Bounds on BHe₂⁷⁺ (isosceles triangle with apex angle 120°, R = 0.5 bohr) carried over from other molecules

Two electrons move in the continuum around fixed nuclei: He(1) and He(2) are each a distance R from B, at an angle of 120°, where R = 0.5. In atomic units Ĥ = h₁ + h₂ + 1/r₁₂, with h = −∇²/2 − 2/r_He(1) − 5/r_B − 2/r_He(2). Energies omit the nuclear repulsion, 2·10/0.5 + 4/0.866 ≈ 44.619. The point group is C2v, with He(1) at (0, 0.43, −0.14), B at (0, 0, 0.11) and He(2) at (0, −0.43, −0.14). How well do certified results for other charges and sizes bound the energy E of its lowest singlet and triplet, with no new integral?

Bounds are rounded outwards (lower ones down, upper ones up), with L/κ and its weighted sum rounded down and the cost of missing charge up. Percentages come from the printed numbers.

Let another molecule have the certified lower bound L, and fit on some of these centres when enlarged κ times. Scaling gives κT − ΣZ/r + 1/r₁₂ ≥ L/κ with its charges Z, where T is the kinetic energy. Averaging over equivalent placings shares those charges out. From a library of solved molecules of comparable charge and size, a linear program picks some, with weights w that use no more repulsion than Ĥ has (Σw ≤ 1), and leave a share t = 1 − Σwκ ≥ 0 of T. If charges totalling z are missing once w is rounded down, they and tT are bounded like a hydrogenic atom, which costs z²/t for singlets and 5z²/(8t) for triplets. Then E is at least Σ wL/κ less that cost. Each row names a molecule, its charges and the centres that it is put on, and κ is the first two centres' distance here over that in the molecule (rounded up if irrational).

singlets of diatomics | L | κ | Z at He(1) | Z at B | L/κ | w
LiHe³⁺ (3, 2) on B, He(1) | −11.675 | 0.5/1 = 0.5 | 1 | 3 | −23.350 | 2/11
Li₂⁴⁺ (3, 3) on He(1), B | −16.541 | 0.5/0.8 = 0.625 | 1.5 | 3 | −26.466 | 4/11
BBe⁷⁺ (5, 4) on B, He(1) | −37.206 | 0.5/0.6 = 5/6 | 2 | 5 | −44.648 | 1/11
OC¹²⁺ (8, 6) on B, He(1) | −103.824 | 0.5/0.3 = 5/3 | 3 | 8 | −62.295 | 4/11
weighted sum |  | 1 | 2 | 5 | −40.5811 | 1

No charge is missing, so E ≥ −40.5811.

singlets of up to three centres | L | κ | Z at He(1) | Z at B | L/κ | w
BeHe₂⁶⁺ (2, 4, 2) on He(1), B, He(2) | −27.075 | 0.5/0.6 = 5/6 | 2 | 4 | −32.490 | 0.8
FBe¹¹⁺ (9, 4) on B, He(1) | −103.222 | 0.5/0.3 = 5/3 | 2 | 9 | −61.934 | 0.2
weighted sum |  | 1 | 2 | 5 | −38.3788 | 1

No charge is missing, so E ≥ −38.3788. From above, the library's best singlet trial function for this shape, that of BeHe₂⁶⁺ (2, 4, 2) on He(1), B, He(2), with κ = 5/6, has T ≤ 14.863, 1/r₁₂ ≤ 2.294 and Σ1/r ≥ 3.532 at He(1)/He(2) and 7.525 at B, so E ≤ 14.863/(5/6)² + (2.294 − 4·3.532 − 5·7.525)/(5/6) ≤ −37.948.

triplets of diatomics | L | κ | Z at He(1) | Z at B | L/κ | w
LiHe³⁺ (3, 2) on B, He(1) | −9.863 | 0.5/1 = 0.5 | 1 | 3 | −19.726 | 0.523
BBe⁷⁺ (5, 4) on B, He(1) | −32.201 | 0.5/0.6 = 5/6 | 2 | 5 | −38.642 | 0.046
C₂¹⁰⁺ (6, 6) on He(1), He(2) | −49.728 | 0.866025/0.8 ≈ 1.08254 | 6 | 0 | −45.937 | 0.03
OC¹²⁺ (8, 6) on B, He(1) | −83.909 | 0.5/0.3 = 5/3 | 3 | 8 | −50.346 | 0.4
weighted sum |  | 0.9989762 | 1.995 | 4.999 | −33.6108 | 0.999

With z = 2·0.005 + 0.001 and t = 0.0010238, E ≥ −33.6108 − 0.0739 = −33.6847.

triplets of up to three centres | L | κ | Z at He(1) | Z at B | L/κ | w
BeHe₂⁶⁺ (2, 4, 2) on He(1), B, He(2) | −21.627 | 0.5/0.6 = 5/6 | 2 | 4 | −25.953 | 1
weighted sum |  | 5/6 | 2 | 4 | −25.9530 | 1

With z = 1 and t = 1/6, E ≥ −25.9530 − 3.7500 = −29.7030. From above, the library's best triplet trial function for this shape, that of BeHe₂⁶⁺ (2, 4, 2) on He(1), B, He(2), with κ = 5/6, has T ≤ 13.770, 1/r₁₂ ≤ 1.257 and Σ1/r ≥ 3.698 at He(1)/He(2) and 5.464 at B, so E ≤ 13.770/(5/6)² + (1.257 − 4·3.698 − 5·5.464)/(5/6) ≤ −29.197.

Solving this system directly shows the losses. In brackets is each bound's distance from the direct upper bound, relative to the ionization energy (the ion's ground energy, from a separate trial function, less this level's upper bound: −20.548 + 38.053 = 17.505 for ¹A₁, −20.548 + 29.299 = 8.751 for ³B₂):

spin | direct enclosure | direct, without electron repulsion | carried lower bounds | carried upper bound
singlet | [−38.05340557, −38.05339636] | −41.100 (17%) | −40.5811 (14%), −38.3788 (1.9%) | −37.948 (0.60%)
triplet | [−29.2993836, −29.2993088] | −30.837 (18%) | −33.6847 (50%), −29.7030 (4.6%) | −29.197 (1.2%)

The carried bounds alone put the triplet at least 8.2450 above the singlet.